TM gap above band 2 of a hexagonal photonic crystal of round holes, with plane group p6mm

Light in the plane of an infinite crystal obeys −∇²E = (2πν)² εE, for the field perpendicular to the plane, where ν is 1 over the vacuum wavelength. The cell is spanned by two unit vectors 120° apart. With centres in fractional coordinates, ε = 1 in a disc of radius 0.42 centred at (0, 0); and ε = 16 elsewhere. Bound max ν₂(k) and min ν₃(k) over the Brillouin zone.

Bounds, including that on |k|, are rounded outwards (lower ones down, upper ones up). So are the percentages that bound gap/midgap, which come from the printed bounds on ν.

Wave vectors are listed in the reciprocal basis, so exp(2πi G·r) is periodic for integers G = (h, j), and |G|² = (4/3)[h² + hj + j²]. The discs fill f = π×0.42²/(√3/2) ≈ 0.63991 of the cell. So ε has mean 6.401 and Fourier coefficients (−15) × f F S, where F = 2J₁(x)/x at x = 2π|G| × radius, and S is the mean of exp(−2πi G·r) over the centres. These are the first few, with each entry calculated from unrounded values:

G | G² | x | F | S | coefficient
(1, 0) | 4/3 | 3.05 | 0.211 | 1 | −2.024
(1, 1) | 4 | 5.28 | −0.131 | 1 | 1.257
(2, 0) | 16/3 | 6.09 | −0.084 | 1 | 0.810
(2, 1) | 28/3 | 8.06 | 0.060 | 1 | −0.579
(3, 0) | 12 | 9.14 | 0.050 | 1 | −0.476
(2, 2) | 16 | 10.56 | −0.017 | 1 | 0.166
(3, 1) | 52/3 | 10.99 | −0.032 | 1 | 0.305

Write [g] for a function's matrix in the kept plane waves. Ritz's method, with [ε], gives upper bounds. By Cauchy–Schwarz, multiplication by a positive g is at least the operator that is [1/g]⁻¹ on those waves and 0 on the rest. Apply that to g = c − ε, with a constant c > 16. The omitted waves then decouple and see ε = c. So replacing [ε] by c − [1/g]⁻¹ gives lower bounds, so long as each omitted wave has |k + G|² ≥ cν².

For example, at k = (1/2, 0) keep the two waves with |k + G|² = 1/3, the next having 1. The better standing wave puts 0.6399 − 0.1349 of its square in the discs, so ν₁² ≤ (1/3)/(0.5050×1 + 0.4950×16), or ν₁ ≤ 0.199. For ν = 0.175, c ≈ 32.65, and the replacement's larger eigenvalue is c − 1/(0.5050×0.031596 + 0.4950×0.060060) ≈ 10.76, at most |k|²/ν² ≈ 10.88. So ν₁ ≥ 0.175 there.

Symmetry and time reversal leave 1/12 of the zone, a triangle with corners Γ = (0, 0), M = (1/2, 0) and K = (1/3, 1/3). There |k| ≤ 0.667, so c = (least omitted |G| − 0.667)²/0.4², rounded down, serves up to ν = 0.4. Where a coarse search puts the edges:

waves | next G² | c | ν₂ at Γ | ν₃ at K | time
13 | 16/3 | 16.8 | [0.291, 0.332] | [0.261, 0.348] | 6 ms
43 | 52/3 | 76.4 | [0.3211, 0.3228] | [0.3351, 0.3392] | 9 ms
121 | 48 | 245 | [0.32229, 0.32259] | [0.33771, 0.33840] | 31 ms
349 | 388/3 | 716 | [0.322486, 0.322542] | [0.33814, 0.33828] | 0.3 s

With 349 waves, the symmetry points and corners have:

k | vacuum ν² | ν₂ | ν₃
Γ | 0, 4/3 (×6) | [0.322, 0.323] | [0.375, 0.376]
M | 1/3 (×2), 1 (×2) | [0.230, 0.231] | [0.365, 0.366]
K | 4/9 (×3) | [0.219, 0.220] | [0.338, 0.339]

The quadratic form is convex in k. So on a triangle, the top Ritz value in the centre's two lowest states is greatest at a corner, and bounds ν₂ from above. Five triangles give ν₂ ≤ 0.3287:

corners | its ν there
Γ, (1/8, 0), (1/12, 1/12) | 0.3287, 0.3124, 0.3100
(1/12, 1/12), (1/4, 0), (1/6, 1/6) | 0.3100, 0.2902, 0.2810
(1/8, 0), (1/4, 0), (1/12, 1/12) | 0.3117, 0.2888, 0.3103
(1/6, 1/6), M, K | 0.2864, 0.2415, 0.2371
(1/4, 0), M, (1/6, 1/6) | 0.2881, 0.2349, 0.2876

For ν₃, take the lower-bound form, replace it by its tangent in k at the centre, and add a large penalty, of rank two, on its own two lowest states there. The least eigenvalue is then at most ν₃², and concave in k, so it's least at a corner. Five triangles give ν₃ ≥ 0.3269:

corners | its ν there
Γ, M, (1/6, 1/6) | 0.3486, 0.3515, 0.3589
(1/6, 1/6), (1/3, 1/12), (1/4, 1/4) | 0.3618, 0.3589, 0.3451
(1/4, 1/4), (1/3, 1/12), K | 0.3466, 0.3558, 0.3284
(1/3, 1/12), (5/12, 1/6), K | 0.3573, 0.3491, 0.3269
(1/3, 1/12), M, (5/12, 1/6) | 0.3611, 0.3636, 0.3473

Now bisect the worst cell repeatedly, each half keeping its parent's bound if that is better.

triangles | max ν₂ ≤ | min ν₃ ≥ | gap/midgap ≥ | time
1 + 1 | 0.3581 | 0.3047 | not proved | 0.1 s
5 + 5 | 0.3287 | 0.3269 | not proved | 0.7 s
20 + 20 | 0.3226 | 0.3380 | 4.6% | 2.5 s
20 + 80 | 0.3226 | 0.3381 | 4.6% | 7.1 s

So 0.3226 < ν < 0.3381 has no TM mode. Conversely ν₂ ≥ 0.322486 at Γ and ν₃ ≤ 0.33828 at K, which encloses both edges and limits the ratio to 4.8%. Before rounding, the cutoff's uncertainty in those two levels makes up nearly all of the enclosures' combined width. Those two Ritz states hold 99% and 90% of their electric energy where ε = 16.

With 151 waves and other sizes:

radius | max ν₂ | min ν₃
0.36 | [0.300, 0.301] | [0.278, 0.280]
0.4 | [0.312, 0.313] | [0.313, 0.315]
0.44 | [0.336, 0.337] | [0.368, 0.370]
0.48 | [0.388, 0.390] | [0.483, 0.487]